Bounds on ground-state correlations in the spinless model with two repulsions on the sawtooth chain at n = 5/6

Spinless fermions move on an infinite one-dimensional lattice with sites A and B in each cell. Each cell's bonds, with the far end's cell offset in brackets, are of five types:
  α (base): A–A(1), with t = 1, V = 3
  β (teeth): A–B, B–A(1), with t = 2, V = 3
  γ (farther pairs): A–B(1), B–A(2), with t = 0, V = 0.75
  δ (farther pairs): B–B(1), with t = 0, V = 0.75
  ζ (farther pairs): A–A(2), with t = 0, V = 0.75
Coordination numbers are 8 for A, and 6 for B.

  H = Σ_bonds [−t T_ij + V n_i n_j],

with T_ij = c†_i c_j + h.c. and n_i = c†_i c_i. There are n = 5/6 fermions per site, or 5/3 per cell, and e is the ground-state energy per site. What can be proved about ⟨n(A0) n(A1)⟩ and ⟨n(B0)⟩ and about other local means, in any ground state averaged over the translations and point symmetries of H? Sites are named by position, so B1 is site B of cell 1.

Bounds and proved ranges are rounded outwards (lower ends down, upper ends up). Percentages and ratios come from the printed numbers.

The state's expectation values (moments) have the given density, and obey four more kinds of constraint. Minimizing and maximizing a mean over all symmetric moments that do so is a semidefinite program, whose dual certifies the range.

Positivity: ⟨O†O⟩ ≥ 0 for every O on one bond, and for all linear combinations of the following. Operators are taken from windows: those of radius 0 to 2, counted in bonds, around the sites A0 B0 A1 B1 A2 B2 hold 6, 13 and 21 sites. The largest supplies c_i. That of radius 0 supplies n_i; c†_i c_j; c_i c_j; ñ_i c_j; ñ_i c_l. Here a pair i, j is a bond; l is two bonds from i; ñ_i = n_i − ½. Adjoints are included. Positivity is also imposed for all O on the sites A0 B0 A1 B1 A2 B2. These involve 533 moments and give e ≥ 3.2270.

Energy: a ground state lies below every trial state. Uncorrelated sites, filled at random, have energy 25/6. A Hartree–Fock state in a tripled cell (densities that differ by up to 0.58 on equivalent sites) gives e ≤ 3.2561. Matrix-product states of bond dimension 16 and 40 give e ≤ 3.2497 and 3.2496. So the moments' energy is held below 3.2496.

Stationarity: ⟨[H, O]⟩ = 0 for every number-conserving O. A search among O of low degree gave seven independent equations with no new moments, raising the bound to 3.2274. An example follows.
O = c†_i c_j − h.c., with i = B2, j = A2, gives after merging equivalent terms
  −4⟨n(A2)⟩ + 4⟨n(B2)⟩ + ⟨T(A2,B2)⟩ − 2⟨T(A2,A3)⟩ + ⟨T(A1,B2)⟩ + 2⟨T(B1,B2)⟩ − 2.25⟨n(A1) T(A2,B2)⟩ − 2.25⟨n(B1) T(A2,B2)⟩ − 0.75⟨n(A0) T(A2,B2)⟩ − 0.75⟨n(B0) T(A2,B2)⟩ = 0.
From the best trial state's unrounded means these terms are about −2.72, 3.95, 0.05, −0.91, −0.07, 0.01, −0.12, −0.11, −0.04 and −0.04, which cancel to two decimals. Without stationarity, the moments found at the lowest and highest ⟨n(A0) n(A1)⟩ make it 0.24 and −0.28.

Stability: the state is a ground state of H − μN for some chemical potential μ, so ⟨O†[H − μN, O]⟩ ≥ 0. This is imposed for linear combinations of one-site operators from the window of radius 0. Since μ is unknown, they have to conserve N. For Hermitian O it is the sum rule ⟨[O, [H, O]]⟩ ≥ 0:
  O = n(A0) gives 4⟨T(A0,B0)⟩ + 2⟨T(A0,A1)⟩ ≥ 0.

The table has the proved ranges as constraints are added, and then as some are weakened again.
constraints | ⟨n(A0) n(A1)⟩ | ⟨n(B0)⟩ | seconds
single bonds and energy | 0.3333 to 0.7059 | 0.8137 to 1.0000 | 0.1
positivity and energy | 0.3354 to 0.4064 | 0.9635 to 0.9995 | 3
+ stationarity | 0.3523 to 0.3836 | 0.9755 to 0.9937 | 3
+ stability | 0.3523 to 0.3836 | 0.9755 to 0.9937 | 2
all four, with the mean-field ceiling 3.2561 | 0.3523 to 0.3899 | 0.9723 to 0.9940 | 3
no energy ceiling | 0.3523 to 0.9588 | 0.6925 to 0.9943 | 2
no energy ceiling and no stability | 0.3523 to 0.9794 | 0.6769 to 0.9943 | 2
For ⟨n(A0) n(A1)⟩, stationarity narrows the range by 56%. With no ceiling it is 19 times as wide. For ⟨n(B0)⟩, stationarity narrows the range by 49%. With no ceiling it is 17 times as wide.

With all constraints, the proved ranges are these, beside uncertified values.
mean | bonds apart | proved range | best trial state | mean field
⟨n(B0)⟩ | 0 | 0.9755 to 0.9937 | 0.9876 | 0.9847
⟨n(A0)⟩ | 0 | 0.672 to 0.692 | 0.679 | 0.682
⟨T(A0,A1)⟩ | 1 | 0.302 to 0.541 | 0.455 | 0.416
⟨T(A0,B0)⟩ | 1 | 0.025 to 0.088 | 0.048 | 0.058
⟨T(A0,A2)⟩ | 1 | −0.299 to 0.050 | −0.166 | −0.135
⟨T(B0,B1)⟩ | 1 | −0.020 to 0.022 | 0.006 | 0.002
⟨T(A0,B1)⟩ | 1 | −0.109 to −0.016 | −0.073 | −0.071
⟨T(A0,B2)⟩ | 2 | −0.022 to 0.091 | 0.038 | 0.031
⟨T(B0,B2)⟩ | 2 | −0.023 to 0.033 | 0.009 | 0.011
⟨n(A0) n(A1)⟩ | 1 | 0.3523 to 0.3836 | 0.3623 | 0.3704
⟨n(A0) n(A2)⟩ | 1 | 0.371 to 0.452 | 0.430 | 0.422
⟨n(A0) n(B0)⟩ | 1 | 0.6666 to 0.6701 | 0.6669 | 0.6670
⟨n(A0) n(B1)⟩ | 1 | 0.666 to 0.678 | 0.670 | 0.669
⟨n(B0) n(B1)⟩ | 1 | 0.951 to 0.988 | 0.975 | 0.969
⟨n(B0) n(B2)⟩ | 2 | 0.951 to 0.988 | 0.975 | 0.969
⟨n(A0) n(B2)⟩ | 2 | 0.666 to 0.685 | 0.670 | 0.672

The ranges prove, for instance, ⟨n(B0)⟩ > ⟨n(A0)⟩, ⟨T(A0,A1)⟩ > ⟨T(A0,B0)⟩, ⟨n(A0) n(B0)⟩ > ⟨n(A0) n(A1)⟩ and ⟨n(A0) n(B0)⟩ > ⟨n(A0) n(A2)⟩. They exclude none of the mean-field values. The energy itself is known to 2.4% of the 0.9171 gained over the uncorrelated sites: 3.2274 ≤ e ≤ 3.2496.